The low levels of Li₂H⁶⁺ as a piece of the square lattice

Nuclei 1–3, of charges 3, 1, 3, are fixed in the xy plane at (0,0), (0,1) and (1,1), in units of 2. An electron in ℝ³, at distances r₁, r₂, r₃ from them, has H = −½Δ − 3/r₁ − 1/r₂ − 3/r₃ in atomic units. Which levels lie below −2.645, and in what order?

Bounds are rounded outwards (lower ones down, upper ones up). Gaps come from the printed bounds.

The point group C₂v makes the sites within {1,3} equivalent. Its 4 symmetry sectors are named here by a function that belongs to each, about the centroid, (s) being the invariant one. The second level of (s) is called 2(s). One s orbital on each of the 3 sites spans 2×(s) and (x+y), and the 9 p orbitals span 3×(s), 2×(z), 3×(x+y) and (z(x+y)).

The table gives the distances Rᵢⱼ and, from their unrounded values, the potential of the other charges Zⱼ and ⟨H⟩ (rounded up) in each nucleus's own 1s orbital.
site | to 1 | to 2 | to 3 | Σ Zⱼ/Rᵢⱼ | 1s energy
1 | 0 | 2 | 2.83 | 1.56 | −6.06
2 | 2 | 0 | 2 | 3.00 | −3.33

By Birman–Schwinger, the levels below −(2.3)²/2 are as many as the eigenvalues above 2.3 of Σ ZᵢPᵢₙ/n, where Zᵢ is site i's charge and Pᵢₙ projects on its shell n of Sturmians (hydrogen orbitals with exponent 2.3) in the inner product of −½Δ + 2.645. Past shell N, replacing 1/n by 0 can only lower that count, and by 1/(N+1) only raise it. The larger count is finite once 7/(N+1) < 2.3, from N = 3 on. Interval arithmetic gives these numbers of levels in each sector, and of states in all:
N | (s) | (z) | (x+y) | others | states | time
2 | ≥1 | ≥0 | ≥1 | ≥0 | ≥2 | 6 ms
3 | 2–5 | 0–1 | 1–4 | 0–1 | 3–11 | 10 ms
4 | 2–4 | 0–1 | 1–3 | 0–1 | 3–9 | 20 ms
6 | 3 | 1 | 1 | 0 | 5 | 30 ms
So exactly 5 states, not counting spin, lie below −2.645.

Moving the exponent from 2.3 until a count changes encloses each level E.
level | N=4 (50 ms) | N=8 (0.2 s) | N=15 (3.9 s) | functions | last gap/(−E)
1(s) | [−7.25, −4.94] | [−6.32, −5.77] | [−6.14, −6.01] | 1052 | 2%
2(s) | [−3.71, −3.09] | [−3.55, −3.43] | [−3.508, −3.483] | 1052 | 0.7%
3(s) | [−3.05, −2.54] | [−2.910, −2.854] | [−2.8925, −2.8834] | 1052 | 0.3%
1(z) | [−2.92, −2.52] | [−2.787, −2.758] | [−2.7793, −2.7763] | 868 | 0.1%
1(x+y) | [−7.25, −4.80] | [−6.30, −5.73] | [−6.11, −5.98] | 988 | 2%
Of 7 pairs of levels in different sectors, these columns order 5, 6 and 6. N = 15 proves (1(s), 1(x+y), overlapping) < 2(s) < 3(s) < 1(z).

The counts are also what Lehmann's method needs. If (H−λ)(H+2.645) is negative on the span of m independent trial functions of a sector, the top m of its counted levels lie above λ. With Ritz's upper bounds, even-tempered s, p, d and f Gaussians of that symmetry give
1(s) in [−6.08555, −6.08541], 2(s) in [−3.49830, −3.49767] and 3(s) in [−2.8932, −2.8887] (182 functions, 2.1 s);
1(x+y) in [−6.05701, −6.05689] (139 functions, 1.8 s).
Taking the better of each pair of bounds, 1(s) < 1(x+y) < 2(s) < 3(s) < 1(z).

The first excitation, to 1(x+y), costs between 0.0284 and 0.0287.

With all lengths times 0.5, N = 15 gives 1(s) in [−8.115, −8.088], 1(x+y) in [−7.216, −7.172], 2(s) in [−4.4277, −4.4176], 3(s) in [−3.499, −3.480] and 1(z) in [−3.92775, −3.92688]. So on the way 3(s) crosses 1(z).